One electron on the bare nuclei of ethylene carbonate

The 10 nuclei of C₃H₄O₃ are fixed by this idealized Z-matrix, in bohr and degrees:
O1
C2 O1 2.3
O3 C2 2.58 O1 124.5
C4 O3 2.67 C2 106.5 O1 −169
C5 C4 2.82 O3 102.8 C2 −26
O6 C5 2.67 C4 102.8 O3 32
H7 C4 2.07 O3 111 C2 −147
H8 C4 2.07 O3 108.6 C2 93
H9 C5 2.07 C4 112.6 O3 151
H10 C5 2.07 C4 112.5 O3 −85
One nonrelativistic electron in ℝ³ has H = −½Δ − Σ Zᵢ/rᵢ in atomic units. We enclose the deepest levels of this ion, C₃H₄O₃⁴⁵⁺.

Bounds are rounded outwards (lower ones down, upper ones up). Percentages come from the printed numbers.

Near a nucleus Z, the other 9 attract by Φ + U₁ + U₂ + …, where the multipole Uₗ has the angular mean square (Mₗrˡ)²/(2l+1), so M₁ is the field. Its 1s level should be near e = −Z²/2 − Φ. Distances are shown rounded, but all sums use them unrounded.
O1: Φ = 6/2.3 + 2×8/4.32 + 2×6/6.42 + 1/8.05 + 1/7.22 + 1/8.04 + 1/7.23 ≈ 8.708, so e ≈ −40.708. The fields, 1.1 from C2, 0.43 from O6, 0.43 from O3, 0.15 from C5 and 5 more, combine to M₁ = 2.23; M₂ = 0.670 and M₃ = 0.238.
C2: Φ = 8/2.3 + 2×8/2.58 + 6/4.21 + 6/4.20 + 1/5.92 + 1/5.19 + 1/5.91 + 1/5.20 ≈ 13.259, so e ≈ −31.259. The fields, 1.5 from O1, 1.2 from O6, 1.2 from O3, 0.34 from C5 and 5 more, combine to M₁ = 0.601; M₂ = 0.967 and M₃ = 0.487.
O3: Φ = 8/4.32 + 6/2.58 + 6/2.67 + 6/4.29 + 8/4.25 + 1/3.92 + 1/3.87 + 1/6.07 + 1/5.22 ≈ 10.574, so e ≈ −42.574. The fields, 0.90 from C2, 0.84 from C4, 0.44 from O6, 0.43 from O1 and 5 more, combine to M₁ = 1.98; M₂ = 0.495 and M₃ = 0.218.
C4: Φ = 8/6.42 + 6/4.21 + 8/2.67 + 6/2.82 + 8/4.29 + 2×1/2.07 + 2×1/4.09 ≈ 11.116, so e ≈ −29.116. The fields, 1.1 from O3, 0.75 from C5, 0.43 from O6, 0.34 from C2 and 5 more, combine to M₁ = 1.86; M₂ = 0.357 and M₃ = 0.274.
C5: Φ = 8/6.42 + 6/4.20 + 8/4.29 + 6/2.82 + 8/2.67 + 1/4.10 + 1/4.08 + 2×1/2.07 ≈ 11.117, so e ≈ −29.117. The fields, 1.1 from O6, 0.75 from C4, 0.43 from O3, 0.34 from C2 and 5 more, combine to M₁ = 1.86; M₂ = 0.356 and M₃ = 0.274.
O6: Φ = 8/4.32 + 6/2.58 + 8/4.25 + 6/4.29 + 6/2.67 + 1/6.08 + 1/5.20 + 1/3.91 + 1/3.87 ≈ 10.578, so e ≈ −42.578. The fields, 0.90 from C2, 0.84 from C5, 0.44 from O3, 0.43 from O1 and 5 more, combine to M₁ = 1.98; M₂ = 0.496 and M₃ = 0.218.

Cutting space into disjoint balls and their exterior, with Neumann conditions, lowers every level. For a nucleus alone in a ball of radius d, the slopes of hydrogen's regular s and p solutions at Zd give floors, in units of Z²: O (d = 0.7) has its first two levels above −0.503×64 and −0.181×64; C (d = 0.8) has its first two levels above −0.509×36 and −0.193×36; H (d = 0.6) has no level under −2.557. In C2's ball the others attract by at most Σ Z/(distance − 0.8) ≈ 8/1.5 + 2×8/1.78 + 6/3.41 + 6/3.40 + 1/5.12 + 1/4.39 + 1/5.11 + 1/4.40, which rounds up to 18.7. The exterior's potential is harmonic, so it is lowest on some ball's surface. For each ball, here are that attraction, the floors under its first two levels, and the floor under the potential on its surface.
ball | others | first | second | surface
O1 | 10.9 | −43.1 | −22.5 | −22.4
C2 | 18.7 | −37.1 | −25.7 | −26.2
O3, O6 | 13.5 | −45.7 | −25.1 | −25.0
C4, C5 | 15.0 | −33.4 | −22.0 | −22.5
H8 (the worst H) | 13.4 | −16.0 | – | −15.1
So at most 6 levels lie under ρ = −26.2, set by C2's surface, and the ground energy is at least −45.7, against −1058 for the united atom.

With that count, Temple's lower bound lies about σ²/(−26.2 − e) under the energy of a trial function with variance σ². A plain 1s has σ² ≈ M₁²/Z² + 9M₂²/2Z⁴ + 45M₃²/Z⁶. The factor 1 + Σ Uₗ(1/(lZ²) + r/((l+1)Z)), over l ≤ L, cancels those multipoles and gains about 9M₁²/4Z⁴ + 15M₂²/2Z⁶ + 525M₃²/8Z⁸.
O1: σ² ≈ 2.23²/64 + 0.670²/910 + 0.238²/5825 ≈ 0.078, and with every remainder bounded it is at most 0.079, costing 0.079/14.5 = 0.0054. Polarizing gains 0.0027 + 1.3×10⁻⁵ + 2.2×10⁻⁷, and leaves σ² ≤ 0.00079, 7.6×10⁻⁵, 6.1×10⁻⁵ for L = 1, 2, 3.
C2: σ² ≈ 0.601²/36 + 0.967²/288 + 0.487²/1037 ≈ 0.014, and with every remainder bounded it is at most 0.014, costing 0.014/5.06 = 0.0028. Polarizing gains 0.00063 + 0.00015 + 9.3×10⁻⁶, and leaves σ² ≤ 0.0038, 0.00030, 4.7×10⁻⁵ for L = 1, 2, 3.
O3: σ² ≈ 1.98²/64 + 0.495²/910 + 0.218²/5825 ≈ 0.062, and with every remainder bounded it is at most 0.062, costing 0.062/16.4 = 0.0038. Polarizing gains 0.0022 + 7.0×10⁻⁶ + 1.9×10⁻⁷, and leaves σ² ≤ 0.00036, 4.6×10⁻⁵, 3.5×10⁻⁵ for L = 1, 2, 3.
C4: σ² ≈ 1.86²/36 + 0.357²/288 + 0.274²/1037 ≈ 0.097, and with every remainder bounded it is at most 0.097, costing 0.097/2.92 = 0.033. Polarizing gains 0.0060 + 2.0×10⁻⁵ + 2.9×10⁻⁶, and leaves σ² ≤ 0.0012, 0.00041, 0.00032 for L = 1, 2, 3.
C5: σ² ≈ 1.86²/36 + 0.356²/288 + 0.274²/1037 ≈ 0.097, and with every remainder bounded it is at most 0.097, costing 0.097/2.92 = 0.033. Polarizing gains 0.0060 + 2.0×10⁻⁵ + 2.9×10⁻⁶, and leaves σ² ≤ 0.0012, 0.00041, 0.00032 for L = 1, 2, 3.
O6: σ² ≈ 1.98²/64 + 0.496²/910 + 0.218²/5825 ≈ 0.062, and with every remainder bounded it is at most 0.062, costing 0.062/16.4 = 0.0038. Polarizing gains 0.0022 + 7.0×10⁻⁶ + 1.9×10⁻⁷, and leaves σ² ≤ 0.00036, 4.6×10⁻⁵, 3.5×10⁻⁵ for L = 1, 2, 3.

Lehmann's method treats the 6 functions together: if (H−λ)(H−ρ) is negative on the span of m of them, m levels lie between λ and ρ. Terms between sites are bounded by Cauchy–Schwarz. This and Ritz's upper bounds take 0.7 s of interval arithmetic. The table has each level's enclosure without polarization, its widths before rounding as L grows, and the best enclosure.
level | near | L=0 | widths at L=1, 2, 3 | best | width/Φ
1 | O6 | [−42.5815, −42.5777] | 2×10⁻⁵, 2×10⁻⁶, 2×10⁻⁶ | [−42.579872, −42.579869] | 3×10⁻⁵%
2 | O3 | [−42.5776, −42.5737] | 2×10⁻⁵, 2×10⁻⁶, 2×10⁻⁶ | [−42.575900, −42.575897] | 3×10⁻⁵%
3 | O1 | [−40.7137, −40.7082] | 5×10⁻⁵, 5×10⁻⁶, 4×10⁻⁶ | [−40.710999, −40.710994] | 6×10⁻⁵%
4 | C2 | [−31.2616, −31.2587] | 0.0007, 6×10⁻⁵, 1×10⁻⁵ | [−31.25956, −31.25954] | 0.0002%
5 | C5 | [−29.151, −29.117] | 0.0007, 0.0005, 0.0005 | [−29.1237, −29.1231] | 0.005%
6 | C4 | [−29.150, −29.115] | 0.0007, 0.0005, 0.0005 | [−29.1220, −29.1214] | 0.005%

Only the rounding of the Z-matrix makes Φ differ within {O3, O6} and {C4, C5}, which symmetry would make equivalent. The O levels spread over at least 1.86, from O6 up to O1. The C levels spread over at least 2.13, from C2 up to C4. To more digits C5's e is in [−29.1171193, −29.1171192], so level 5 lies between 0.00598 and 0.00659 below it. The balls' −45.7 was 7.3% too low.